The C5–C6 π bond order in 1,2-dichlorobenzene from energy bounds alone

1,2-Dichlorobenzene, C₆H₄Cl₂, has the SMILES Clc1ccccc1Cl, whose order numbers its heavy atoms. It is held planar, with these (y, z) in Å and their images under y → −y: Cl1 (−1.58, 2.59), C2 (−0.70, 1.12), C3 (−1.39, −0.09), C4 (−0.70, −1.30). Hydrogens lie on the outer bisectors, with C–H = 1.09 Å. Ĥ is the Coulomb Hamiltonian of 10 π electrons (64 more are frozen) in 8 orbitals: π₁² π₂² π₃² π₄² π₅² of Hartree–Fock (RHF) in cc-pVDZ, and the 3 virtual π combinations closest to the STO-3G space. Its rounded integrals define a finite-basis problem, not the continuum one. Energies are in mEh, with totals counted from E(RHF) = −1148.555 Eh. The Fock levels are π₁ −575 (22% each on C2 and C7), π₂ −492 (43% each on Cl1 and Cl8), π₃ −471 (24% each on Cl1 and Cl8), π₄ −353 (31% each on C3 and C6), π₅ −339 (20% each on C2 and C7), π₆ 204 (25% each on C2 and C7), π₇ 213 (33% each on C3 and C6) and π₈ 434 (19% each on C4 and C5). Percentages are uncertified weights of orbitals on atoms and, below, of vectors in excitations i → a of the RHF determinant (only the largest are listed).

ψ is the lowest of 600 ¹A₁ states (in C₂v), and A is the C5–C6 π bond order, ½(u†v + v†u) summed over spin, for their atomic p_x orbitals u and v, averaged over its C₂v images. Operators are projected on these states. Atomic orbitals are the valence STO-3G functions, projected on the active orbitals and Löwdin-orthogonalized. Enclose ⟨A⟩ in ψ from the concavity of the lowest energy of Ĥ + λA, using a sharp floor under the second level and these trial states, found anew at each λ in fixed orbitals: configuration interaction truncated by excitation rank. Bounds are rounded outwards. Widths are taken from the printed bounds; other table entries, intermediate steps and diagnostics use unrounded values.

As exceptions, the worked example's bounds on ⟨A⟩, its δ, each λ* and ratios quoted in the text come from the printed numbers. The Ritz bound U is rounded up, and Temple's L down.

Shell by shell, RHF gives 2×0.0623 (π₁) + 2×0.0079 (π₂) + 2×0.1221 (π₃) + 2×0.1580 (π₄) − 2×0.0140 (π₅) ≈ 0.67. A's spectrum lies between A₋ = −1 and A₊ = 1. With ψ as a trial state, the lowest ¹A₁ level of Ĥ + λ(A − 0.67) obeys E₀(λ) ≤ E₀(0) + λ(⟨A⟩ − 0.67). So ⟨A⟩ is enclosed by a Ritz bound U ≥ E₀(0) and Temple's L = E − σ²/(β − E) ≤ E₀(±λ), where E and σ are a trial state's mean energy and spread. β is the second level (at λ = 0, 39% π₄ → π₆) rounded down, and is proved by an untimed Cholesky factorization after lifting the lowest state. λ is in mEh.

CISDT (236 functions) has U = −64.4. At λ = 200, L = −89.40 − 75.986²/(124 + 89.40) ≈ −116.5, so ⟨A⟩ ≥ 0.67 + (−116.5 + 64.4)/200 ≈ 0.40. At λ = −200, L = −72.16 − 62.875²/(210 + 72.16) ≈ −86.2, so ⟨A⟩ ≤ 0.67 + (−64.4 + 86.2)/200 ≈ 0.78.
λ | E | σ | β | L | ⟨A⟩
−1000 | −229.2 | 67.8 | 255 | −238.7 | ≤ 0.85
−500 | −116.4 | 61.1 | 256 | −126.5 | ≤ 0.80
−200 | −72.2 | 62.9 | 210 | −86.2 | ≤ 0.78
−100 | −65.2 | 64.8 | 191 | −81.6 | ≤ 0.85
−50 | −63.9 | 66.0 | 180 | −81.8 | ≤ 1.02
0 | −64.4 | 67.5 | 169 | −84.0 | –
50 | −66.9 | 69.3 | 158 | −88.3 | ≥ 0.19
100 | −71.8 | 71.3 | 147 | −95.0 | ≥ 0.36
200 | −89.4 | 76.0 | 124 | −116.5 | ≥ 0.40
500 | −209.7 | 94.3 | 40 | −245.3 | ≥ 0.30
1000 | −579.4 | 161 | −399 | −723.5 | ≥ 0.01

Summed over excited states, the uncertified curvature −E₀″(0) is χ = 2×0.275²/237 (39% π₄ → π₆) + 2×0.107²/376 (24% π₃ → π₇) + 2×0.0819²/537 (26% π₄ π₅ → π₆ π₇) + 2×0.144²/787 (17% π₃ π₄ → π₆ π₇) + … ≈ 0.000831. If the uncertainty δ = U − L(0) = 19.6 and χ stayed constant, ±λ would give a width of 2δ/λ + χλ, which is least, 0.36, at λ* = √(39.2/0.000831) ≈ 220. Of the actual 0.38, rounding aside, about 46% comes from the errors of L, 45% from curvature and the rest from the error of U.

For each trial space, trying round λ in a range set by λ*, the excitation gap and A's spread, and with the width in units of 0.0367, the distance from RHF's 0.6725 to the uncertified true 0.6358:
trial | dimension | ms each | δ | λ* | best λ tried | lower | upper | width
RHF | 1 | <0.1 | 310 | 860 | 200, −1000 | A₋ | A₊ | 54
CISD | 72 | 0.4 | 24 | 240 | ±200 | 0.35 | 0.81 | 13
CISDT | 236 | 2 | 20 | 220 | ±200 | 0.40 | 0.78 | 10
CISDTQ | 461 | 9 | 0.35 | 29 | ±20 | 0.609 | 0.661 | 1.4
CISDTQ5 | 572 | 18 | 0.32 | 28 | ±20 | 0.610 | 0.660 | 1.4

From CISDT to CISDTQ5, δ shrinks 62-fold and the width 7.6-fold. The RHF value, 0.6725, is first excluded by CISDTQ, and CISDTQ5 proves that correlation in this space lowers ⟨A⟩ by 0.012 to 0.063. Of the uncertified shift, −0.0367, changes of occupation (chiefly π₄ −0.072, π₅ −0.069, π₆ +0.080, π₇ +0.079 and π₈ +0.033) supply −0.0330. The other −0.0037 is off-diagonal, A_pq times the density matrix, with its largest terms from π₃–π₅ (2×0.0546×(−0.0213) ≈ −0.0023), π₁–π₃ (2×0.0929×(−0.0123) ≈ −0.0023) and π₁–π₅ (2×0.0595×0.0155 ≈ 0.0018).